Order of two Bloch levels at Γ in a body-centred cubic lattice with space group Ia3̄d

A particle in the infinite continuum has H = −∇² + V, with

V = −2.5 C₁ + C₂
C₁ = sin 2x cos y sin z + cyclic
C₂ = cos 4x cos 2y cos 2z + cyclic

Lengths are in units of a/2π and energies of (2πħ/a)²/2m, for a cube of side a. Reciprocal vectors G = (h, j, l) have integer entries with h + j + l even, and |G|² = h² + j² + l².

At Bloch vector k = (0, 0, 0), sector A is odd under (x, y, z) → (−z + π/2, y + π/2, −x + 3π/2), (x, y + π, −z) and (x + π/2, −z + 3π/2, −y + π/2). Sector B is even under (x + π, −y, z), and odd under (y + π/2, x + π/2, z + π/2) and (x, y + π, −z). Bound their lowest levels, E_A and E_B, and Δ = E_B − E_A. “+ cyclic” adds the two images, under x → y → z → x, of all the terms before it in its sum.

Bounds are rounded outwards (lower ones down, upper ones up), and each term in a sum's upper bound is rounded up. Percentages, and bounds on Δ for this V, come from the printed numbers.

Term by term V ≥ −(2.5×3 + 1×3) = −10.5, and subdividing the cell proves V ≥ v = −3.76.

Sector A has symmetrized waves of kinetic energy 2, 10, 12, …, of which nine are needed.

function | kinetic energy t | mean square
f₁ = sin(x + y) + sin(x − y) + cyclic | 2 | 3
f₂ = sin 3x cos y − cos 3x sin z + cyclic | 10 | 3/2
f₃ = sin 2x sin 2y sin 2z | 12 | 1/8
f₄ = cos 3x cos 2y sin z + sin 3x cos y cos 2z + cyclic | 14 | 3/4
f₅ = cos 4x sin y cos z + cyclic | 18 | 3/8
f₆ = cos 4x sin 3y cos z − cos 4x sin y cos 3z + cyclic | 26 | 3/4
f₇ = cos 5x cos 2y sin z − sin 5x cos y cos 2z + cyclic | 30 | 3/4
f₈ = cos 4x sin 3y cos 3z + cyclic | 34 | 3/8
f₉ = sin 5x cos 3y cos 2z + cos 5x cos 2y sin 3z + cyclic | 38 | 3/4

C₁f₁ = (1/2) f₁ + (1/2) f₂ + (3/2) f₃ − (1/2) f₄
C₂f₁ = −(1/2) f₄ − (1/2) f₅ + (1/2) f₆ − (1/2) f₇ + (1/2) f₈ + (1/2) f₉
Vf₁ = −1.25 f₁ − 1.25 f₂ − 3.75 f₃ + 0.75 f₄ − 0.5 f₅ + 0.5 f₆ − 0.5 f₇ + 0.5 f₈ + 0.5 f₉

So f₁ has energy θ = 2 − 1.25 = 0.75, and squared couplings (after normalization) w₂ = 1.25²/2 = 0.78125, w₃ = 3.75²/24 = 0.5859375, w₄ = 0.75²/4 = 0.140625, w₅ = 0.5²/8 = 0.03125, w₆ = 0.5²/4 = 0.0625, w₇ = 0.5²/4 = 0.0625, w₈ = 0.5²/8 = 0.03125 and w₉ = 0.5²/4 = 0.0625. Orthogonal to f₁, H ≥ t + v ≥ 10 − 3.76 = 6.24. By the Schur complement, any E below 6.24 with Σ w/(t + v − E) ≤ θ − E is a lower bound. At E = 0.5 the sum is 0.78125/5.74 + 0.5859375/7.74 + 0.140625/9.74 + 0.03125/13.74 + 0.0625/21.74 + 0.0625/25.74 + 0.03125/29.74 + 0.0625/33.74 ≤ 0.137 + 0.076 + 0.015 + 0.003 + 0.003 + 0.003 + 0.002 + 0.002 = 0.241, and θ − E = 0.25, so E_A ≥ 0.5. Temple's inequality, with variance Σw = 1.7578125 and the second level at least 6.24, gives 0.75 − 1.7578125/5.49 ≥ 0.42. V averages 0 in f₂, so f₁ + u f₂ has energy (0.75 − 1.25 u + 5 u²)/(1 + 0.5 u²), and u = 0.13 gives E_A ≤ 0.67.

Sector B starts at t = 2, 4, 6, …, of which twelve are needed.

function | t | mean square
g₁ = cos x sin y | 2 | 1/4
g₂ = sin 2z | 4 | 1/2
g₃ = sin 2x cos y cos z + sin x sin 2y sin z | 6 | 1/4
g₄ = cos 2x sin 2z − cos 2y sin 2z | 8 | 1/2
g₅ = cos 2x cos 2y sin 2z | 12 | 1/8
g₆ = sin 3x sin 2y sin z − sin 2x cos 3y cos z | 14 | 1/4
g₇ = cos 3x sin y cos 2z + cos x sin 3y cos 2z | 14 | 1/4
g₈ = cos x sin y cos 4z | 18 | 1/8
g₉ = cos 3x sin y cos 4z − cos x sin 3y cos 4z | 26 | 1/4
g₁₀ = cos 5x sin y cos 2z − cos x sin 5y cos 2z | 30 | 1/4
g₁₁ = cos 3x sin 3y cos 4z | 34 | 1/8
g₁₂ = cos 5x sin 3y cos 2z + cos 3x sin 5y cos 2z | 38 | 1/4

C₁g₁ = (1/4) g₂ + (1/4) g₃ + (1/4) g₄ − (1/4) g₅ + (1/4) g₆
C₂g₁ = −(1/4) g₇ − (1/4) g₈ − (1/4) g₉ − (1/4) g₁₀ + (1/4) g₁₁ + (1/4) g₁₂
Vg₁ = −0.625 g₂ − 0.625 g₃ − 0.625 g₄ + 0.625 g₅ − 0.625 g₆ − 0.25 g₇ − 0.25 g₈ − 0.25 g₉ − 0.25 g₁₀ + 0.25 g₁₁ + 0.25 g₁₂

Here θ = 2, and w₂ = 0.625²×2 = 0.78125, w₃ = 0.625² = 0.390625, w₄ = 0.625²×2 = 0.78125, w₅ = 0.625²/2 = 0.1953125, w₆ = 0.625² = 0.390625, w₇ = 0.25² = 0.0625, w₈ = 0.25²/2 = 0.03125, w₉ = 0.25² = 0.0625, w₁₀ = 0.25² = 0.0625, w₁₁ = 0.25²/2 = 0.03125 and w₁₂ = 0.25² = 0.0625. E must stay below 4 − 3.76 = 0.24. At E = −0.2 the sum is 0.78125/0.44 + 0.390625/2.44 + 0.78125/4.44 + 0.1953125/8.44 + 0.453125/10.44 + 0.03125/14.44 + 0.0625/22.44 + 0.0625/26.44 + 0.03125/30.44 + 0.0625/34.44 ≤ 1.776 + 0.161 + 0.176 + 0.024 + 0.044 + 0.003 + 0.003 + 0.003 + 0.002 + 0.002 = 2.194, and θ − E = 2.2, so E_B ≥ −0.2. Temple fails, as 0.24 ≤ θ. V averages 0 in g₂, so g₁ + u g₂ has energy (2 − 2.5 u + 8 u²)/(1 + 2 u²), and u = 0.27 gives E_B ≤ 1.67.

So far −0.87 ≤ Δ ≤ 1.17, which leaves the order open. Now let P project on a sector's n functions of least kinetic energy, listed above or not. Ritz's upper bound ignores the rest. Schur's lower bound keeps the couplings to them, but lowers V to −3.76 among them. Aronszajn's lowers W = V + 3.76 ≥ 0 to WP(PWP)⁻¹PW, and also bounds the second level, which Temple's inequality needs.

sector | n | Ritz (upper) | Schur | Aronszajn | Temple | (upper − best lower)/splitting | time
A | 1 | 0.75 | 0.51 | 0.53 | 0.44 | 30% | 3 ms
A | 3 | 0.601 | 0.579 | 0.579 | 0.559 | 3.0% | 2 ms
A | 8 | 0.5868 | 0.5829 | 0.5830 | 0.5737 | 0.51% | 3 ms
A | 19 | 0.583370 | 0.583344 | 0.583344 | 0.583205 | 0.0035% | 3 ms
A | 42 | 0.58334618 | 0.58334595 | 0.58334595 | 0.58334377 | 3.1×10⁻⁵% | 7 ms
B | 1 | 2.00 | −0.20 | 0.02 | no bound | 268% | 4 ms
B | 3 | 1.47 | 1.20 | 1.22 | 0.80 | 34% | 5 ms
B | 9 | 1.334 | 1.319 | 1.320 | 1.220 | 1.9% | 6 ms
B | 20 | 1.3269 | 1.3215 | 1.3216 | 1.2672 | 0.72% | 7 ms
B | 44 | 1.322214 | 1.322134 | 1.322134 | 1.320678 | 0.011% | 15 ms
B | 99 | 1.32214029 | 1.32213979 | 1.32213978 | 1.32212329 | 6.8×10⁻⁵% | 39 ms

Hence 0.73879361 ≤ Δ ≤ 0.73879434, and A is lower. Among all the levels at this k (uncertified), E_A is band 2 and E_B is shared by bands 6 to 8.

First-order perturbation theory gives Δ = 1.25. Second order gives 0.75 − 0.78125/8 − 0.5859375/10 − 0.140625/12 − 0.03125/16 − 0.0625/24 − 0.0625/28 − 0.03125/32 − 0.0625/36 ≈ 0.5725 for A, which is provably too low, by about 1.5% of |Δ|. For B it gives 2 − 0.78125/2 − 0.390625/4 − 0.78125/6 − 0.1953125/10 − 0.453125/12 − 0.03125/16 − 0.0625/24 − 0.0625/28 − 0.03125/32 − 0.0625/36 ≈ 1.3147, which is provably too low, by about 1.0% of |Δ|.

By Hellmann–Feynman, ⟨C⟩ is a level's slope in that term's amplitude. Every term has mean 0 in g₁. The means in the converged states are uncertified, and the last column is proved.

term | mean in f₁ | in state A | in state B | Δ without the term
C₁ | 1/2 | 0.63 | 0.50 | [−0.000001, 0.000001]
C₂ | 0 | −0.002 | −0.01 | [0.747, 0.748]